Energy bounds for the spin-1 transverse-field Ising chain with bonds from the substitution A → AB, B → BABA

An infinite chain has spins Sₙ of length 1 (ħ = 1). A bond of type A adds −0.5 SˣₙSˣₙ₊₁ to H, and one of type B adds −SˣₙSˣₙ₊₁. Each site adds −0.5 Sᶻₙ. The letters are those of the infinite word that A → AB, B → BABA generates. Bound the ground-state energy per site, e.

Bounds are rounded outwards (lower ones down, upper ones up). Gaps come from the printed bounds.

The word begins ABBABABABAABBABAABBABAAB. The letter counts transform by [[1, 2], [1, 2]], with leading eigenvalue 3, so A and B have frequencies 1/2 and 1/2. Counting longer words in the substituted ones gives theirs likewise. Share each term equally among the windows of three spins that hold it. H is the sum of the windows' operators, so e is at least the mean of their lowest levels.

bonds | frequency | operator | lowest level
AA | 1/8 | −0.25 Sˣ₁Sˣ₂ − 0.25 Sˣ₂Sˣ₃ − (1/6) Sᶻ₁ − (1/6) Sᶻ₂ − (1/6) Sᶻ₃ | −0.6448
AB | 3/8 | −0.25 Sˣ₁Sˣ₂ − 0.5 Sˣ₂Sˣ₃ − (1/6) Sᶻ₁ − (1/6) Sᶻ₂ − (1/6) Sᶻ₃ | −0.8504
BA | 3/8 | −0.5 Sˣ₁Sˣ₂ − 0.25 Sˣ₂Sˣ₃ − (1/6) Sᶻ₁ − (1/6) Sᶻ₂ − (1/6) Sᶻ₃ | −0.8504
BB | 1/8 | −0.5 Sˣ₁Sˣ₂ − 0.5 Sˣ₂Sˣ₃ − (1/6) Sᶻ₁ − (1/6) Sᶻ₂ − (1/6) Sᶻ₃ | −1.0695

So e ≥ −0.8521.

On four spins equal shares give −0.8500. Shares may depend on the word, if they still add up along the chain. These optimized and rounded ones do better:

bonds | frequency | operator | lowest level
AAB | 1/8 | −0.14 Sˣ₁Sˣ₂ − 0.3 Sˣ₂Sˣ₃ − 0.26 Sˣ₃Sˣ₄ − 0.04 Sᶻ₁ − 0.24 Sᶻ₂ − 0.2 Sᶻ₃ − 0.08 Sᶻ₄ | −0.8198
ABA | 1/4 | −0.06 Sˣ₁Sˣ₂ − 0.48 Sˣ₂Sˣ₃ − 0.06 Sˣ₃Sˣ₄ − 0.02 Sᶻ₁ − 0.18 Sᶻ₂ − 0.18 Sᶻ₃ − 0.02 Sᶻ₄ | −0.6682
ABB | 1/8 | −0.06 Sˣ₁Sˣ₂ − 0.4 Sˣ₂Sˣ₃ − 0.34 Sˣ₃Sˣ₄ − 0.02 Sᶻ₁ − 0.14 Sᶻ₂ − 0.16 Sᶻ₃ − 0.12 Sᶻ₄ | −0.8633
BAA | 1/8 | −0.26 Sˣ₁Sˣ₂ − 0.3 Sˣ₂Sˣ₃ − 0.14 Sˣ₃Sˣ₄ − 0.08 Sᶻ₁ − 0.2 Sᶻ₂ − 0.22 Sᶻ₃ − 0.04 Sᶻ₄ | −0.8098
BAB | 1/4 | −0.26 Sˣ₁Sˣ₂ − 0.38 Sˣ₂Sˣ₃ − 0.26 Sˣ₃Sˣ₄ − 0.08 Sᶻ₁ − 0.22 Sᶻ₂ − 0.22 Sᶻ₃ − 0.08 Sᶻ₄ | −1.0016
BBA | 1/8 | −0.34 Sˣ₁Sˣ₂ − 0.4 Sˣ₂Sˣ₃ − 0.06 Sˣ₃Sˣ₄ − 0.12 Sᶻ₁ − 0.18 Sᶻ₂ − 0.14 Sᶻ₃ − 0.02 Sᶻ₄ | −0.8682

So e ≥ −0.8376.

From above, cut the chain into blocks in symmetrized ground states, so that cut bonds average to zero. For example, open blocks have ground energies −1.068 for A, −1.307 for B, −2.585 for AAB, −2.619 for ABA, −2.992 for ABB and −2.927 for BAB. Optimized cuts give e ≤ −0.620 for blocks of up to 2 spins, −0.712 for 4, −0.772 for 6, −0.785 for 8 and −0.793 for 10. With up to six, the main blocks are ABBAB (42% of the spins), ABABB (25%) and BABAB (25%). After 6 substitutions A and B become blocks of 486 and 972 spins that tile the chain with the frequencies of A and B. On them, matrix-product states of bond dimension 16 have energies of at most −406.16 and −812.27, so the mean energy over the mean length gives e ≤ −0.8356.

In the optimized lower bounds below, each window may pass to the next any operator on their common spins, which can beat the shares printed above. A gap is the distance to −0.8356, as a fraction of |e| ≈ 0.8356.

spins | words | equal shares | gap | optimized | gap | time
3 | 4 | −0.8521 | 2.0% | −0.8392 | 0.43% | 0.1 s
4 | 6 | −0.8500 | 1.7% | −0.8368 | 0.14% | 0.5 s

Hence −0.8368 ≤ e ≤ −0.8356. The lower bound comes from the optimized windows of four spins in this table, by a separate certificate that is not printed.